Weighted clusters for the spin-1 bilinear-biquadratic model on a 4/9-depleted simple cubic lattice, J = (−0.5, −1, −0.5), b = 4

Spins 1 sit on an infinite simple cubic lattice with 4/9 of its sites removed. Its 3D cell has five sites (A, B1 to B4), and B3(−1,1,1) is B3 shifted by (−1,1,1) cells. Each cell's eight bonds form three symmetry classes:
class 1, J₁ = −0.5: A–B1, A–B2, A–B3, A–B4 (making four-arm stars)
class 2, J₂ = −1: B1–B3(−1,1,1), B2–B4(−1,−1,0) (making dimers)
class 3, J₃ = −0.5: B1–B4(−1,0,0), B2–B3(−1,0,0) (making dimers)
H = Σ J [Sᵢ·Sⱼ + b (Sᵢ·Sⱼ)²] counts each bond once, with b = 4 and ħ = 1. Bound the ground-state energy per site, e.

Bounds are rounded outwards (lower ones down, upper ones up), and a tiny safety margin can shift even round values. Gaps and percentages come from the printed numbers.

Let c₁, c₂, c₃ be the means of ⟨S·S⟩ over each class and q₁, q₂, q₃ those of ⟨(S·S)²⟩ over each class. Then e = −0.4 c₁ − 0.4 c₂ − 0.2 c₃ − 1.6 q₁ − 1.6 q₂ − 0.8 q₃. One bond has S·S = −2, −1, 1 at total spin 0, 1, 2, with levels −7, −1.5, −2.5 in classes 1 and 3; −14, −3, −5 in class 2. Term by term, e ≥ −(6/5) × 7 − (2/5) × 14 = −14.0000.

Any state bounds e from above. These repeat a unit along the given cell vectors, perhaps with commuting or disjoint gates on top, so that interval arithmetic can evaluate them on the infinite lattice.
optimized unit | repeated by | e ≤
five unentangled spins | (1,0,0) (0,1,0) (0,0,1) | −8 + 10⁻⁶
one 10-site cluster | (1,1,0) (1,−1,0) (0,0,1) | −9.2347
one 10-site cluster joined by two 3-site and two 2-site gates | (1,1,0) (1,−1,0) (0,0,1) | −9.3635

For Anderson's cluster bound, spread one cell's total couplings, −2 for c₁, −2 for c₂, −1 for c₃, −8 for q₁, −8 for q₂ and −4 for q₃, over the matching terms in a cluster, to make an operator W. Averaged over its symmetry copies, ⟨W⟩ = 5e in the ground state, so e ≥ λ/5 for its lowest eigenvalue λ. The weights can be tuned, and other terms added with weights that cancel over equivalent places, since neither changes that average. These are five of 38 clusters tried with tuned weights, each the best trade-off of bound and simplicity in its size range, except IV, picked as a weaker contrast:
I, B1 with its three neighbours and one further site: B1, A, B3(−1,1,1), B4(−1,0,0), A(−1,1,1)
II, a class-2 bond with its four neighbours: B1, B3(−1,1,1), B4(−1,0,0), B2(0,1,1), A, A(−1,1,1)
III, a class-2 bond with its four neighbours and two further sites: B1, B3(−1,1,1), B4(−1,0,0), B2(0,1,1), A, A(−1,1,1), B2, B4(−1,1,1)
IV, a class-3 bond with its four neighbours and two further sites: B1, B4(−1,0,0), A, A(−1,0,0), B2(0,1,0), B3(−1,1,1), B2, B3(−1,0,0)
V, a hexagon with four of its eight neighbours: A, B1, B4(−1,0,0), A(−1,0,0), B3(−1,0,0), B2, B2(0,1,0), B1(0,−1,−1), B4(−1,−1,0), B3(−1,1,1)

The table has certified lower bounds on e, with the number of free weights in brackets. The gap is from a row's best bound to the best trial state's energy, relative to 4.0302, that state's depth below the infinite-temperature energy −16/3.
cluster | sites | bonds by class | equal weights | tuned weights | added pair terms | added four-site terms | gap | seconds
I | 5 | 2+1+1 | −10.0531 | −9.9624 (2) | −9.9432 (4) | none free | 14% | <0.1
II | 6 | 2+1+2 | −9.9432 | none free | none free | none free | 14% | <0.1
III | 8 | 4+1+2 | −10.7549 | −9.8326 (2) | none free | none free | 12% | 0.5
IV | 8 | 4+2+2 | −10.7522 | −9.8849 (4) | −9.8827 (6) | −9.8751 (16) | 13% | 0.9
V | 10 | 4+4+2 | −9.8013 | none free | none free | not run | 11% | 2

Number the sites of III from 1 to 8. Each row's terms share its weight evenly.
for | terms | equal weight | mean in a ground state of that W | tuned weight
c₁ | 1–5, 2–6 | −1 | −0.087 | −2.3
c₁ | 5–7, 6–8 | −1 | −1.966 | 0.3
c₂ | 1–2 | −2 | −1.791 | −2
c₃ | 1–3, 2–4 | −1 | −0.350 | −1
q₁ | 1–5, 2–6 | −4 | 1.518 | −7.5
q₁ | 5–7, 6–8 | −4 | 3.964 | −0.5
q₂ | 1–2 | −8 | 3.765 | −8
q₃ | 1–3, 2–4 | −4 | 1.928 | −4
Equal weights let q₁ be 1.518 on 1–5 but 3.964 on the equivalent 5–7. Tuning gives these two terms the weights −3.8 and −0.25, and both means become 2.498 in a mixture of the tuned W's lowest states. For total Sᶻ = 0, 1, 2, 3, 4, W's lowest levels are −49.1693, −48.9474, −48.9474, −48.2536, −48.2412, and no other sector goes below the least of them. With these rounded weights, interval Cholesky factorization proves W ≥ −49.1694, so e ≥ −9.8339. The table's −9.8326 comes from a separate certificate, with the weights tuned to seven decimals.

The best lower bound is the table's entry for V with equal weights, whose certificate isn't printed. So −9.8013 ≤ e ≤ −9.3635, which is 1.3635 to 1.8013 below the unentangled state's −8. Diagonalizing 10 sites with periods (2,0,0) (0,1,0) (0,0,1) gives an uncertified −9.7134.
uncertified mean | optimum of cluster V | best trial state | difference × coefficient in e
c₁ | −0.7200 | −0.3545 | −0.1462
c₂ | −1.2874 | −1.4593 | 0.0688
c₃ | −0.3359 | −0.1769 | −0.0318
q₁ | 2.4836 | 2.0485 | 0.6962
q₂ | 3.1996 | 3.4102 | −0.3370
q₃ | 1.9729 | 1.7382 | 0.1878
The last column adds up to 0.4378, which is cluster V's gap.

Retuning cluster III, without added terms, at other values of b gives these bounds, beside some of its uncertified means:
b | e ≥ | q₁ | q₂ | q₃
1 | −2.0001 | 1.79 | 1.79 | 1.79
2 | −4.5237 | 2.44 | 3.03 | 2.14
3 | −7.1649 | 2.48 | 3.12 | 2.09
5 | −12.5113 | 2.51 | 3.16 | 2.07
6 | −15.1954 | 2.52 | 3.17 | 2.06
8 | −20.5718 | 2.52 | 3.17 | 2.06
Used as a trial state at another b, the original ground state has energy e + (−0.4 q₁ − 0.4 q₂ − 0.2 q₃)(b − 4), which can't be below that row's bound. Since e ≤ −9.3635, b = 8 gives 0.4 q₁ + 0.4 q₂ + 0.2 q₃ ≤ (−20.5718 + 9.3635)/(−4) ≤ 2.803 and b = 1 gives 0.4 q₁ + 0.4 q₂ + 0.2 q₃ ≥ (−2.0001 + 9.3635)/3 ≥ 2.454.